Partition function of an Ising spin glass on a random cubic graph

Spins σ = ±1 on sites a to n have H = −ΣJσσ′ over 21 bonds.
J = 1: ae, bc, bg, bh, fl, gk, hi, ik
J = −1: am, cn, de, df, en, gn, hm
J = 3: al, jm
J = −3: cj, dj, fk, il
Bound ln Z at kT = 3.

Bounds are rounded outwards (lower ones down, upper ones up), and the gaps between them come from the printed numbers.

As a trial state, keep only the tree ae, al, bc, bg, bh, cj, cn, dj, fk, gk, ik, il, jm. Correlations multiply along it, with t₁ = tanh(1/3) = 0.3215 and t₃ = tanh(1) = 0.7616, so the other bonds' J⟨σσ⟩ are: am via likgbcj, −t₁⁴t₃⁴; de via jcbgkila, t₁⁵t₃⁴; df via jcbgk, t₁³t₃³; en via alikgbc, −t₁⁶t₃²; fl via ki, t₁t₃²; gn via bc, t₁³; hi via bgk, t₁⁴; hm via bcj, t₁²t₃². Gibbs–Bogoliubov adds (t₁³ + t₁t₃² + t₁⁴ + t₁²t₃² + t₁³t₃³ − t₁⁶t₃² − t₁⁴t₃⁴ + t₁⁵t₃⁴)/T to 14 ln 2 + 7 ln cosh(1/3) + 6 ln cosh(1), so ln Z ≥ 12.789. Retuning the tree's correlations gives 12.829, with ik moving most, to 0.51.

If a random tree contains each bond with probability ρ, then H is the mean of tree models with couplings J/ρ, and convexity bounds ln Z from above. With the two trees
al, am, bc, cj, de, dj, en, fk, fl, gk, hi, hm, jm
ae, al, bg, bh, cj, cn, df, dj, fk, gn, ik, il, jm
equally likely, ln Z ≤ 14 ln 2 + (15/2) ln cosh(2/3) + 5 ln cosh(1) + (1/2) ln cosh(2) ≤ 14.092. Weighting all spanning trees by Π|J| makes ρ = |J| times the effective resistance: it runs from about 0.46 on fl to about 0.81 on al. The unrounded values give 14.206.

Any n sites can hold Σρ ≤ n − 1, and within that limit the best ρ evens out |J|/ρ. Taking the densest part each time, and then contracting it, gives cj, dj, jm, with Σ|J| = 9 for three tree bonds; then al, il, with Σ|J| = 6 for two tree bonds; then fk, with Σ|J| = 3 for one tree bond; then the rest, with Σ|J| = 15 for seven tree bonds. So ln Z ≤ 14 ln 2 + 6 ln cosh(1) + 7 ln cosh(5/7) ≤ 13.959, whatever the signs.

Splitting Z by the relative signs of some spins merges them into one, which feels the sum of their fields. Each line bounds one branch's ln Z with its own best ρ, after any constant ΣJσσ′/T among the merged spins.
b = n: field −e + h; 13 ln 2 + 6 ln cosh(1) + 5 ln cosh(2/3) + ln cosh(1/3) ≤ 12.7056
b = −n: field 2c + e + 2g + h; 13 ln 2 + 6 ln cosh(1) + 6 ln cosh(5/6) ≤ 13.4928
b = n = g: field −e + h + k; 12 ln 2 + 6 ln cosh(1) + 5 ln cosh(11/15) ≤ 12.160
b = n = −g: field −e + h − k; 12 ln 2 + 6 ln cosh(1) + 5 ln cosh(11/15) ≤ 12.160
b = −n = g: field 2c + e + h + k; 2/3 + 12 ln 2 + 6 ln cosh(1) + 5 ln cosh(13/15) ≤ 13.269
b = −n = −g: field 2c + e + h − k; −2/3 + 12 ln 2 + 6 ln cosh(1) + 5 ln cosh(13/15) ≤ 11.935
b = n = g = i: field −e + 2h + 2k − 3l; 11 ln 2 + 7 ln cosh(1) + 3 ln cosh(8/9) ≤ 11.7168
b = n = g = −i: field −e + 3l; 11 ln 2 + 6 ln cosh(1) + 3 ln cosh(2/3) + ln cosh(1/3) ≤ 10.9044
b = n = −g = i: field −e + 2h − 3l; 11 ln 2 + 6 ln cosh(1) + 3 ln cosh(7/9) + ln cosh(2/3) ≤ 11.2632
b = n = −g = −i: field −e − 2k + 3l; 11 ln 2 + 7 ln cosh(1) + 2 ln cosh(5/6) + ln cosh(1/3) ≤ 11.3421
b = −n = g = i: field 2c + e + 2h + 2k − 3l; 2/3 + 11 ln 2 + 8 ln cosh(25/24) + 2 ln cosh(1) ≤ 12.8859
b = −n = g = −i: field 2c + e + 3l; 2/3 + 11 ln 2 + 8 ln cosh(1) + ln cosh(2/3) + ln cosh(1/3) ≤ 12.0236
b = −n = −g = i: field 2c + e + 2h − 3l; −2/3 + 11 ln 2 + 9 ln cosh(1) + ln cosh(2/3) ≤ 11.0695
b = −n = −g = −i: field 2c + e − 2k + 3l; −2/3 + 11 ln 2 + 8 ln cosh(25/24) + ln cosh(1) + ln cosh(1/3) ≤ 11.1733
The table sums Z over these branches and those of further splits, giving each its own retuned tree for the lower bound. The spins are picked greedily for the upper bound, in an untimed search. Gaps are relative to ln Z − 14 ln 2, which by enumeration is 3.461.
spins merged | ln Z ≥ | ln Z ≤ | gap | time
bn | 12.929 | 13.868 | 27% | 0.1 s
bng | 12.919 | 13.923 | 29% | 0.2 s
bngi | 13.024 | 13.851 | 24% | 0.4 s
bngia | 13.079 | 13.632 | 16% | 0.6 s
bngiah | 13.088 | 13.471 | 11% | 0.9 s
bngiahj | 13.132 | 13.462 | 9.5% | 2 s
bngiahjf | 13.156 | 13.286 | 3.8% | 2 s

Of two rings of 4 bonds, none is frustrated; of six rings of 5 bonds, aedjm, alihm and cjden are frustrated. Enumeration gives the levels −29 (×2), −27 (×4), −25 (×8), −23 (×32), … and ln Z = 13.165. Bethe's choice ρ = 1 gives 13.125, which the bounds already show to be too low. At other temperatures, without branching, ln Z is bounded as follows.
T | tree ≥ | exact | reweighted ≤
12 | 9.91 | 9.94 | 10.01
6 | 10.53 | 10.64 | 10.87
3/2 | 20.66 | 20.90 | 23.20
3/4 | 39.48 | 39.51 | 44.72